Ground-state energy of soft matter in 8 dimensions with the dome-shaped repulsion max(0, 1 − (r/1.7)²)²

Identical classical particles lie in 8 dimensions at mean density 1, with the pair energy v(r) = max(0, 1 − (r/1.7)²)². They may coincide. Bound e₀, the infimum of the energy per particle e over all periodic configurations, with any cell and any number of particles in it.

Bounds are rounded outwards (lower ones down, upper ones up) after allowing for numerical error, which can move even a round value. Unless stated otherwise, gaps come from the printed bounds, and shares of the gap are rounded so that they add up.

Poisson summation gives, for any smooth and rapidly falling radial h,
e = [ĥ(0) − h(0)]/2 + ½ Σ n (v − h)(r) + ½ Σ m ĥ(k),
where n is the mean number of partners at distance r, m ≥ 0 is the Bragg intensity at |k| > 0 (1 for each reciprocal vector of a lattice), and transforms use exp(−2πik·x). The first term is Cohn and Kumar's bound if h ≤ v and ĥ ≥ 0. Numerically v̂(0) = 18.88, and v̂ dips to −0.099 at k = 1.04, so h = v isn't allowed. The E₈ crystal has its first Bragg shell at 1.414, and putting that at the dip would take (1.414/1.04)⁸ = 12 particles per site.

The best trial crystal from a wider scan, and four of its rivals, with each pair on a site costing v(0) = 1. Both v and e use the unrounded r, and e covers all shells, with the tail bounded.
crystal | per site | first three r (n) on other sites | v(r) | e, at most
E₈ | 4 | 1.682 (960), 2.378 (8640), 2.913 (26880) | 0.000454, 0, 0 | 1.7179
E₈ | 5 | 1.729 (1200), 2.446 (10800), 2.995 (33600) | 0, 0, 0 | 2.001
E₈ | 6 | 1.769 (1440), 2.502 (12960), 3.064 (40320) | 0, 0, 0 | 2.501
E₈ | 7 | 1.804 (1680), 2.551 (15120), 3.124 (47040) | 0, 0, 0 | 3.01
E₈ | 8 | 1.834 (1920), 2.594 (17280), 3.177 (53760) | 0, 0, 0 | 3.51
Thick alternating slabs of two crystals do better: E₈ with 5 per site (volume 0.85 per particle, e ≤ 2.0243) and E₈ with 4 per site (volume 1.04 per particle, e ≤ 1.5653). The lever rule gives them 4/19 and 15/19 of the particles, so e₀ ≤ 1.6620.

A certificate of degree 3. With x = 0.8πr² and y = πk²/0.8, the transform takes x, x², x³ times e⁻ˣ to 4 − y, 20 − 10y + y², 120 − 90y + 18y² − y³ times 0.8^(−4) e⁻ʸ. So
h = (0.99 + 0.0242x + 0.15x² − 0.0238x³) e⁻ˣ has
ĥ = 0.8^(−4) (1.2308 + 0.6178y − 0.2784y² + 0.0238y³) e⁻ʸ.
Interval arithmetic proves h ≤ v and ĥ ≥ 0. It's nearly tight at r = 0 (v = 1.000, h = 0.9900), r = 1.7 (v = 0, h = −2.849×10⁻⁵) and k = 1.28 (ĥ = 7.8×10⁻⁵). With ĥ(0) = 3.0049 it gives e₀ ≥ 1.00.

Higher degrees, verified in the same way, with the best of five widths. Gaps are relative to the upper bound. The shells (uncertified) are the first with a weight over 0.001 in the relaxed optimum, the cheapest n, m ≥ 0 that obey Poisson's formula to that degree. No configuration need have them.
degree | x/πr² | r (n) | k (m) | lower bound | gap | seconds (for that width)
3 | 0.8 | 0 (2.06), 1.696 (1179) | 1.282 (381) | 1.039 | 37% | 0.04
7 | 0.8 | 0 (2.86), 1.695 (1064), 2.534 (2.18×10⁴) | 1.207 (271), 1.772 (4002) | 1.453 | 13% | 0.07
15 | 0.5 | 0 (3.19), 1.693 (1013), 2.401 (9545) | 1.183 (242), 1.68 (2318) | 1.6314 | 1.8% | 0.07
27 | 0.8 | 0 (3.21), 1.693 (1011), 2.394 (9117) | 1.182 (240), 1.671 (2164) | 1.6428 | 1.2% | 0.1
41 | 1 | 0 (3.21), 1.693 (1011), 2.394 (9100) | 1.182 (240), 1.671 (2160) | 1.6431 | 1.1% | 0.3
So 1.6431 ≤ e₀ ≤ 1.6620.

The gap, from unrounded values, shell by shell in the best trial state (within a slab, m is multiplied by its density):
crystal, per site | shell | n or m | share of gap
E₈, 5 | r = 0 | 4 | under 0.1%
E₈, 5 | r = 1.695 | 1200 | 3.0%
E₈, 5 | k = 1.18 | 282 | 0.1%
E₈, 5 | k = 1.669 | 2541 | under 0.1%
E₈, 4 | r = 0 | 3 | 0.1%
E₈, 4 | r = 1.69 | 960 | 17.9%
E₈, 4 | k = 1.183 | 231 | 0.4%
E₈, 4 | k = 1.674 | 2077 | 0.1%
The density difference between the slabs, which is intensity near k = 0, supplies 77.7%. Farther shells supply 0.7%.

The last h also proves e₀ ≥ 2.1431ρ − 0.5 at every density ρ. If no two particles are closer than r₀, h ≤ v is only needed beyond it, and degree 41 gives e ≥ 1.6479 for r₀ = 0.05 and e ≥ 1.6624 for r₀ = 0.1. So no configuration that keeps all particles 0.1 apart can reach e₀.